LiHe₂⁶⁺ as a scalene triangle: a lower bound from the local energy of a combination of Slater functions

An electron moves around these fixed nuclei, with positions (x, y, z) in bohr:
  1: charge 3 at (−0.6, 0.2, 0)
  2: charge 2 at (0.5, −0.9, 0)
  3: charge 2 at (1.3, 0.4, 0)
E is the ground-state energy. In atomic units, without the constant repulsion between the nuclei, H = −∇²/2 + V, where V is the sum over the nuclei of −(charge)/(distance from the nucleus). Write Δ for ∇².
A variational calculation with many Gaussians gives E ≈ −6.903 (computed). The task is to prove a lower bound without a basis set.

Terms that are alike share a coefficient, and are written as sums:
  Σ is over all the nuclei
  Σ_A is over nucleus 1
  Σ_B is over nucleus 2
  Σ_C is over nucleus 3
  Σ_K is over the pair (1, 2), 1.6 apart
  Σ_L is over the pair (2, 3), 1.5 apart
  Σ_M is over the pair (1, 3), 1.9 apart
  Σ_T is over the triple (1, 2, 3)
Inside a sum, a, b and d are the electron's distances from the first, second and third nucleus. So |∇a| = 1 and Δa = 2/a, and c = ∇a·∇b is the cosine of the angle between the directions to the two nuclei. Also r² = x² + y² + z².

For a positive function P, which may have cusps but no kink across a surface, the local energy of φ = P is
  W = Hφ/φ = V − ΔP/(2P).
For any state ψ, integration by parts gives ⟨ψ|H − W|ψ⟩ = ∫|∇ψ − ψ∇φ/φ|²/2 ≥ 0, so E ≥ inf W (Barta's inequality). If P is a linear combination of fixed functions, W ≥ a given bound is one linear constraint on the coefficients for each point, so the best bound comes from linear programs, and needs no integrals. Only a few constraints are active. Adding a multiple of f to P changes W at the rate ((V − W)f − Δf/2)/P. The sum of these rates, weighted by the active constraints' Lagrange multipliers, is the rate at which the best bound starts to change, so it gives the coefficient's sign. The exception is an f that outgrows P far away, as a negative coefficient would then make P negative. Limits are for ε → 0⁺. Where W diverges, the constraint is that its leading coefficient is not negative, and the rates are those of that coefficient. The rates use the printed coefficients. Multipliers and optimized values are only computed. The multipliers add up to 1, apart from those where W diverges, and negligible ones are left out. “Proved” means that P > 0 and W ≥ the bound were verified for all configurations by interval arithmetic on boxes, with 1/r as a coordinate far away, and with each pole bounded through its coefficient. Proved bounds are rounded down, and the gaps and their percentages come from the bounds and E as printed.

Far away, W tends to −k²/2 if P falls off as exp(−kr), so the bound can only approach E if k ≤ √(−2E) ≈ 3.72. Start with equal orbitals on all the nuclei, P = Σ(exp(−3.5a)). At a nucleus, W has a pole with coefficient 3.5/P minus the charge. For one nucleus of each kind:
  nucleus 1: P ≈ 1.006, coefficient 0.479
  nucleus 2: P ≈ 1.009, coefficient 1.469
  nucleus 3: P ≈ 1.006, coefficient 1.479
No pole is negative, and E ≥ −9.8 is proved, which leaves a gap of 2.9 to the computed E. W is lowest at (0.28, 0.02, 0), 0.90 from nucleus 1, which is constraint (1).

Each new term comes from a scan of simple ones, with exponents and constants sized from the variational calculation. Every candidate in turn is added, with all the coefficients roughly optimized, and is set aside if that fails or makes them very large. One of the rest is picked by how close its bound comes to the computed E, with a penalty for a long formula. The other candidates shown are sampled afterwards, favouring those that gain, but leaving out any that beat it or nearly tie. Pairs of the candidates shown are tried too, though some may be skipped. A pair is kept only if it looks clearly better than those tried that include the term picked and have no tiny coefficient. The search also tries dropping a term that it added earlier. These tries are reported only when they are adopted.

Round 1. About 120 candidates are tried for a term βf, including these:
  f = Σ_L((a + b) exp(−1.75a − 1.75b)), Δf = Σ_L((2/a − 3.5(a + b)/a + 2/b − 3.5(a + b)/b − 7(1 + c) + 6.125(1 + c)(a + b)) exp(−1.75a − 1.75b)). It outgrows P far away, so β ≥ 0.
  f = x exp(−6√(0.5 + r²)), Δf = (36r²x/(0.5 + r²) + 6r²x/((0.5 + r²)√(0.5 + r²)) − 30x/√(0.5 + r²)) exp(−6√(0.5 + r²)).
  f = Σ_M((a + b) exp(−1.75a − 1.75b)), Δf = Σ_M((2/a − 3.5(a + b)/a + 2/b − 3.5(a + b)/b − 7(1 + c) + 6.125(1 + c)(a + b)) exp(−1.75a − 1.75b)). It outgrows P far away, so β ≥ 0.
  f = Σ_A(a³ exp(−3.5a)), Δf = Σ_A((12a − 28a² + 12.25a³) exp(−3.5a)). It outgrows P far away, so β ≥ 0.
  f = Σ_K(b² exp(−3.5a)), Δf = Σ_K((6 − 7b²/a + 12.25b² − 14bc) exp(−3.5a)). It outgrows P far away, so β ≥ 0.
  f = Σ_K((b² − a²) exp(−6b)), Δf = Σ_K((12a²/b − 36b − 36a² + 24ac + 36b²) exp(−6b)).
With all the coefficients optimized again:
  f | rate at (1) | best β | bound
  Σ_L((a + b) exp(−1.75a − 1.75b)) | 2.1 | 2.6 | −8.97
  x exp(−6√(0.5 + r²)) | 0.55 | 0.56 | −9.56
  Σ_M((a + b) exp(−1.75a − 1.75b)) | 2.9 | 3.7 | −7.99
  Σ_A(a³ exp(−3.5a)) | 1.4 | 0.93 | −9.07
  Σ_K(b² exp(−3.5a)) | −2.4 | no gain (meaning under about 1% of what is left to gain)
  Σ_K((b² − a²) exp(−6b)) | 0.51 | 0.15 | −9.67
Keep Σ_M((a + b) exp(−1.75a − 1.75b)), so that P = Σ(exp(−3.5a)) + β Σ_M((a + b) exp(−1.75a − 1.75b)).
With β = 3.7, E ≥ −8 is proved, which leaves a gap of 1.1.
At the optimum, the active constraints are:
  (1) (−0.14, −0.56, 0), 0.72 from nucleus 2: multiplier 0.76
  (2) (−0.47, 0.12, 0), 0.15 from nucleus 1: multiplier 0.24

Round 2. About 120 candidates are tried for a term γf, including these:
  f = y² exp(−6√(0.5 + r²)), Δf = (2 + 36r²y²/(0.5 + r²) + 6r²y²/((0.5 + r²)√(0.5 + r²)) − 42y²/√(0.5 + r²)) exp(−6√(0.5 + r²)).
  f = Σ_K(exp(−2.8a − 0.7b)), Δf = Σ_K((−5.6/a − 1.4/b + 0.49(17 + 8c)) exp(−2.8a − 0.7b)).
  f = Σ_L(exp(−1.75a − 1.75b)), Δf = Σ_L((−3.5/a − 3.5/b + 6.125(1 + c)) exp(−1.75a − 1.75b)).
  f = Σ_M(b exp(−3.5a)), Δf = Σ_M((2/b − 7b/a + 12.25b − 7c) exp(−3.5a)).
With all the coefficients optimized again:
  f | rates at (1), (2) | weighted sum | best γ | bound
  y² exp(−6√(0.5 + r²)) | 0.070, −0.0066 | 0.052 | 1.9 | −7.91
  Σ_K(exp(−2.8a − 0.7b)) | 0.52, 0.69 | 0.56 | 1.0 | −7.67
  Σ_L(exp(−1.75a − 1.75b)) | −0.024, −0.074 | −0.036 | no gain
  Σ_M(b exp(−3.5a)) | −0.59, 1.0 | −0.21 | no gain
Keep Σ_K(exp(−2.8a − 0.7b)), so that P = Σ(exp(−3.5a)) + β Σ_M((a + b) exp(−1.75a − 1.75b)) + γ Σ_K(exp(−2.8a − 0.7b)).
With γ = 1 and β = 3, E ≥ −7.7 is proved, which leaves a gap of 0.80.

Round 3. About 120 candidates are tried for a term δf, including these:
  f = Σ_B(a exp(−10a)), Δf = Σ_B((2/a − 40 + 100a) exp(−10a)).
  f = Σ_C(a exp(−3.5a)), Δf = Σ_C((2/a − 14 + 12.25a) exp(−3.5a)).
  f = Σ_L(exp(−1.75a − 3.5b)), Δf = Σ_L((−3.5/a − 7/b + 3.0625(5 + 4c)) exp(−1.75a − 3.5b)).
  f = Σ_M(exp(−3.5a − 1.75b)), Δf = Σ_M((−7/a − 3.5/b + 3.0625(5 + 4c)) exp(−3.5a − 1.75b)).
  f = Σ_B(a² exp(−3.5a)), Δf = Σ_B((6 − 21a + 12.25a²) exp(−3.5a)). It outgrows P far away, so δ ≥ 0.
With all the coefficients optimized again:
  f | best δ | bound
  Σ_B(a exp(−10a)) | −3.8 | −7.48
  Σ_C(a exp(−3.5a)) | no gain
  Σ_L(exp(−1.75a − 3.5b)) | 1.1 | −7.64
  Σ_M(exp(−3.5a − 1.75b)) | no gain
  Σ_B(a² exp(−3.5a)) | 1.2 | −7.38
Keep Σ_B(a² exp(−3.5a)), so that P = Σ(exp(−3.5a)) + β Σ_M((a + b) exp(−1.75a − 1.75b)) + γ Σ_K(exp(−2.8a − 0.7b)) + δ Σ_B(a² exp(−3.5a)).
With δ = 1.2, γ = 0.9 and β = 1.5, E ≥ −7.39 is proved, which leaves a gap of 0.49.
At the optimum, the active constraints are:
  (1) (−0.54, 0.53, 0), 0.34 from nucleus 1: multiplier 0.76
  (2) (−0.1, −0.25, 0), 0.67 from nucleus 1: multiplier 0.17
  (3) (0.24, −0.37, 0), 0.59 from nucleus 2: multiplier 0.07

Round 4. So far k = 3.5. Try other values in P = Σ(exp(−ka)) + β Σ_M((a + b) exp(−0.5ka − 0.5kb)) + γ Σ_K(exp(−0.8ka − 0.2kb)) + δ Σ_B(a² exp(−ka)), optimizing the coefficients for each:
  k = 2.6: −12.12
  k = 2.9: −9.39
  k = 3.2: −7.80
  k = 3.4: −7.37
  k = 3.5: −7.38
  k = 3.7: −7.70
Keep k = 3.4, so that P = Σ(exp(−3.4a)) + β Σ_M((a + b) exp(−1.7a − 1.7b)) + γ Σ_K(exp(−2.72a − 0.68b)) + δ Σ_B(a² exp(−3.4a)).
With δ = 1.2, γ = 1 and β = 1, E ≥ −7.38 is proved, which leaves a gap of 0.48.
At the optimum, the active constraints are:
  (1) (−0.4, 0.43, 0), 0.30 from nucleus 1: multiplier 0.81
  (2) (0.7, −0.21, 0), 0.72 from nucleus 2: multiplier 0.19

Round 5. About 120 candidates are tried for a term ηf, including these:
  f = Σ_M((a + b)² exp(−1.7a − 1.7b)), Δf = Σ_M((4(a + b)/a − 3.4(a + b)²/a + 4(a + b)/b − 3.4(a + b)²/b + 4(1 + c) − 13.6(1 + c)(a + b) + 5.78(1 + c)(a + b)²) exp(−1.7a − 1.7b)).
  f = Σ_A(exp(−6a)), Δf = Σ_A((36 − 12/a) exp(−6a)).
  f = Σ_L(exp(−1.7a − 1.7b)), Δf = Σ_L((−3.4/a − 3.4/b + 5.78(1 + c)) exp(−1.7a − 1.7b)).
  f = Σ_K(b exp(−3.4a)), Δf = Σ_K((2/b − 6.8b/a + 11.56b − 6.8c) exp(−3.4a)).
  f = Σ_L((a − b) exp(−3.4a)), Δf = Σ_L((2/a − 2/b − 13.6 + 6.8b/a + 11.56a − 11.56b + 6.8c) exp(−3.4a)).
  f = Σ_T(abd exp(−1.2a − 1.2b − 1.2d)).
  f = Σ_L(exp(−3.4a − 1.7b)), Δf = Σ_L((−6.8/a − 3.4/b + 2.89(5 + 4c)) exp(−3.4a − 1.7b)).
With all the coefficients optimized again:
  f | rates at (1), (2) | weighted sum | best η | bound
  Σ_M((a + b)² exp(−1.7a − 1.7b)) | −0.49, 0.60 | −0.28 | no gain
  Σ_A(exp(−6a)) | −0.88, −0.014 | −0.72 | −0.035 | −7.35
  Σ_L(exp(−1.7a − 1.7b)) | −0.045, 1.0 | 0.15 | 0.12 | −7.37
  Σ_K(b exp(−3.4a)) | 0.62, −0.14 | 0.48 | 0.21 | −7.31
  Σ_L((a − b) exp(−3.4a)) | 0.016, 2.0 | 0.39 | 0.36 | −7.29
  Σ_T(abd exp(−1.2a − 1.2b − 1.2d)) | −0.16, 0.18 | −0.095 | −0.59 | −7.33
  Σ_L(exp(−3.4a − 1.7b)) | −0.0050, 0.35 | 0.062 | no gain
Keep Σ_L((a − b) exp(−3.4a)), so that P = Σ(exp(−3.4a)) + β Σ_M((a + b) exp(−1.7a − 1.7b)) + γ Σ_K(exp(−2.72a − 0.68b)) + δ Σ_B(a² exp(−3.4a)) + η Σ_L((a − b) exp(−3.4a)).
With η = 0.36, δ = 0.2, γ = 1.1 and β = 1.1, E ≥ −7.3 is proved, which leaves a gap of 0.40.
At the optimum, the active constraints are:
  (1) (−0.52, 0.5, 0), 0.31 from nucleus 1: multiplier 0.71
  (2) (0.08, −0.22, 0), 0.80 from nuclei 1 and 2: multiplier 0.27
  (3) (0.26, −1.1, 0), 0.31 from nucleus 2: multiplier 0.02

Round 6. About 120 candidates are tried for a term ζf, including these:
  f = Σ_C(a exp(−3.4a)), Δf = Σ_C((2/a − 13.6 + 11.56a) exp(−3.4a)).
  f = Σ_A(a exp(−6a)), Δf = Σ_A((2/a − 24 + 36a) exp(−6a)).
  f = Σ_L(ab exp(−5a − 5b)), Δf = Σ_L((2a/b + 2b/a − 10a(2 + c) − 10b(2 + c) + 2c + 50ab(1 + c)) exp(−5a − 5b)).
  f = Σ_K((a − b) exp(−3.4a)), Δf = Σ_K((2/a − 2/b − 13.6 + 6.8b/a + 11.56a − 11.56b + 6.8c) exp(−3.4a)).
  f = Σ_A(a exp(−10a)), Δf = Σ_A((2/a − 40 + 100a) exp(−10a)).
  f = Σ_K(b exp(−3.4a)).
With all the coefficients optimized again:
  f | rates at (1), (2), (3) | weighted sum | best ζ | bound
  Σ_C(a exp(−3.4a)) | −0.046, −0.087, −0.085 | −0.058 | −0.23 | −7.27
  Σ_A(a exp(−6a)) | 0.48, −0.12, −0.0089 | 0.31 | 0.11 | −7.25
  Σ_L(ab exp(−5a − 5b)) | −0.0000034, −0.00072, −0.00053 | −0.00021 | no gain
  Σ_K((a − b) exp(−3.4a)) | −1.3, 1.6, −0.041 | −0.49 | −0.56 | −7.26
  Σ_A(a exp(−10a)) | −0.014, −0.027, −0.000054 | −0.017 | no gain
  Σ_K(b exp(−3.4a)) | 1.6, −1.4, −0.12 | 0.76 | 0.43 | −7.21
Keep Σ_K(b exp(−3.4a)), so that P = Σ(exp(−3.4a)) + β Σ_M((a + b) exp(−1.7a − 1.7b)) + γ Σ_K(exp(−2.72a − 0.68b)) + δ Σ_B(a² exp(−3.4a)) + η Σ_L((a − b) exp(−3.4a)) + ζ Σ_K(b exp(−3.4a)).
With ζ = 0.4, η = 0.3, δ = 0.3, γ = 3.1 and β = 1.5, E ≥ −7.23 is proved, which leaves a gap of 0.33.
At the optimum, the active constraints are:
  (1) (−0.38, 0.38, 0), 0.28 from nucleus 1: multiplier 0.77
  (2) (0.59, −0.12, 0), 0.79 from nucleus 2: multiplier 0.16
  (3) (0.11, −0.92, 0), 0.39 from nucleus 2: multiplier 0.07

Round 7. About 120 candidates are tried for a term κf, including these:
  f = Σ_K(exp(−5a − 5b)), Δf = Σ_K((−10/a − 10/b + 50 + 50c) exp(−5a − 5b)).
  f = z² exp(−3.4√(0.5 + r²))/(0.5 + r²), Δf = (2/(0.5 + r²) − 23.8z²/((0.5 + r²)√(0.5 + r²)) − 14z²/(0.5 + r²)² + 11.56r²z²/(0.5 + r²)² + 17r²z²/((0.5 + r²)²√(0.5 + r²)) + 8r²z²/(0.5 + r²)³) exp(−3.4√(0.5 + r²)).
  f = Σ_M(exp(−1.7a − 1.7b)), Δf = Σ_M((−3.4/a − 3.4/b + 5.78(1 + c)) exp(−1.7a − 1.7b)).
  f = Σ_M(exp(−3.4a)/(0.5 + b)), Δf = Σ_M((−6.8/(a(0.5 + b)) + 11.56/(0.5 + b) − 2/(b(0.5 + b)²) + 6.8c/(0.5 + b)² + 2/(0.5 + b)³) exp(−3.4a)).
  f = Σ_B(exp(−3.4a)/(1 + a)), Δf = Σ_B((−6.8/(a(1 + a)) + 11.56/(1 + a) − 2/(a(1 + a)²) + 6.8/(1 + a)² + 2/(1 + a)³) exp(−3.4a)).
With all the coefficients optimized again:
  f | rates at (1), (2), (3) | weighted sum | best κ | bound
  Σ_K(exp(−5a − 5b)) | −0.0010, −0.0015, 0.0018 | −0.00088 | no gain
  z² exp(−3.4√(0.5 + r²))/(0.5 + r²) | −0.050, −0.16, −0.052 | −0.068 | −0.41 | −7.19
  Σ_M(exp(−1.7a − 1.7b)) | 0.016, 0.20, −0.052 | 0.041 | 2.8 | −7.14
  Σ_M(exp(−3.4a)/(0.5 + b)) | 0.23, −0.044, −0.087 | 0.16 | 0.56 | −7.15
  Σ_B(exp(−3.4a)/(1 + a)) | −0.017, −0.39, 0.36 | −0.050 | −0.17 | −7.21
Keep Σ_M(exp(−1.7a − 1.7b)), so that P = Σ(exp(−3.4a)) + β Σ_M((a + b) exp(−1.7a − 1.7b)) + γ Σ_K(exp(−2.72a − 0.68b)) + δ Σ_B(a² exp(−3.4a)) + η Σ_L((a − b) exp(−3.4a)) + ζ Σ_K(b exp(−3.4a)) + κ Σ_M(exp(−1.7a − 1.7b)).
With κ = 3, ζ = 0.35, η = 0.26, δ = 0.7, γ = 3.1 and β = 0, E ≥ −7.16 is proved, which leaves a gap of 0.26.

So far, P = Σ(exp(−3.4a)) + 3.1 Σ_K(exp(−2.72a − 0.68b)) + 0.7 Σ_B(a² exp(−3.4a)) + 0.26 Σ_L((a − b) exp(−3.4a)) + 0.35 Σ_K(b exp(−3.4a)) + 3 Σ_M(exp(−1.7a − 1.7b))
gives E ≥ −7.16. The gap is 3.7% of the binding energy, −E.

The search went further. Those steps are left out, as each gained little or was not proved, but they did lead to a better bound. The best one proved is E ≥ −7.12, which leaves a gap of 0.22, and comes from
  P = Σ(exp(−3.4a)) + 5.3 Σ_K(exp(−2.72a − 0.68b)) + 0.6 Σ_B(a² exp(−3.4a)) + 0.6 Σ_L((a − b) exp(−3.4a)) + 0.8 Σ_K(b exp(−3.4a)) + 4 Σ_M(exp(−1.7a − 1.7b)) + 0.9 Σ_B(exp(−3.4a)).